Weighted Anderson clusters for a spin-(2, 2, ½) Heisenberg strip with three sites, one triangle and one square per cell

Each cell n ∈ ℤ has spins aₙ, bₙ and cₙ of lengths 2, 2 and ½ (ħ = 1), and

H = Σₙ [aₙ·bₙ + aₙ·cₙ + bₙ·cₙ + aₙ·aₙ₊₁ + bₙ·bₙ₊₁].

Bound the ground-state energy per cell, e, by sharing each coupling among its copies in a finite cluster, equally and then optimally.

Gaps come from the printed, rounded bounds.

If the translates of K add up to H, then e is at least K's lowest level. All bounds are verified and rounded outwards. On the consecutive sites b₁, c₁, a₂, b₂, c₂, a₃ (written b₁…a₃), equal shares give

K = a₂·b₂ + a₂·c₂ + (1/2) (b₁·c₁ + b₂·c₂) + a₂·a₃ + b₁·b₂.

The lowest sectors of K begin at −15.470 for total spin 0 (17 multiplets), −16.239 for 1 (45), −15.357 for 2 (61) and −13.891 for 3 (65). So e ≥ −16.239.

The lowest multiplet has ⟨b₁·c₁⟩ = −1.35 and ⟨b₂·c₂⟩ = 0.84. To first order, moving part of a positive coupling to a copy with a higher mean raises the level. Optimizing and rounding gives

K = a₂·b₂ + a₂·c₂ + b₂·c₂ + a₂·a₃ + b₁·b₂.

The lowest sectors of K begin at −15.470 for total spin 0, −15.470 for 1, −15.003 for 2 and −13.847 for 3. So e ≥ −15.470. These shares leave c₁ out altogether.

Matrix-product states of bond dimension χ give e ≤ −12.893 (χ = 2), −13.452 (χ = 4), −13.585 (χ = 8), −13.632 (χ = 16), −13.652 (χ = 32) and −13.657 (χ = 48). For 6 of the 8 clusters tried, picked by their results, the table has the lower bound with equal shares, that level's total spin, and the bound with optimized shares. A gap is the distance to −13.657 as a fraction of |e| ≈ 13.657.

cluster | spins | states | equal shares | total spin | gap | optimized | gap | time
a₁…b₂ | 5 | 1250 | −15.470 | ½ | 13% | −15.470 | 13% | 0.02 s
a₁…c₂ | 6 | 2500 | −15.470 | 0 | 13% | −15.470 | 13% | 0.04 s
b₁…a₃ | 6 | 2500 | −16.239 | 1 | 19% | −15.470 | 13% | 0.08 s
c₁…b₃ | 6 | 2500 | −15.470 | degenerate | 13% | −15.470 | 13% | 0.03 s
a₁…a₃ | 7 | 12500 | −14.697 | 2 | 7.6% | −14.642 | 7.2% | 0.3 s
c₁…a₄ | 8 | 25000 | −14.697 | degenerate | 7.6% | −14.642 | 7.2% | 0.9 s

So −14.642 ≤ e ≤ −13.657. The lower bound comes from the row a₁…a₃, whose shares are listed below.

On a₁…a₃, the rounded shares below, listed from left to right, prove e ≥ −14.642. At the optimum, some state of the lowest level gives all copies of a term one mean. The means are uncertified.

term | copies' means at equal shares | new shares | common mean at the optimum | trial state
aₙ·bₙ | −4.27, −4.13 | 0.28, 0.72 | −4.181 | −4.367
aₙ·cₙ | −1.18, −0.87 | 0.18, 0.82 | −0.865 | −0.212
bₙ·cₙ | 0.57, 0.46 | 0.25, 0.75 | 0.345 | −0.211
aₙ·aₙ₊₁ | −4.58, −4.70 | 0.49, 0.51 | −4.599 | −4.434
bₙ·bₙ₊₁ | −5.34 | 1 | −5.342 | −4.434

With coupling J on bₙ·bₙ₊₁, the cluster b₁…a₃ has these rounded best shares. The upper bounds use χ ≤ 16.

J | equal-share bound | shares of bₙ·cₙ | e ≥ | e ≤
0.25 | −12.414 | 0, 1 | −11.614 | −10.471
0.5 | −13.652 | 0, 1 | −12.842 | −11.471
1.5 | −18.914 | 0, 1 | −18.200 | −15.872
2 | −21.644 | 0, 1 | −20.982 | −18.146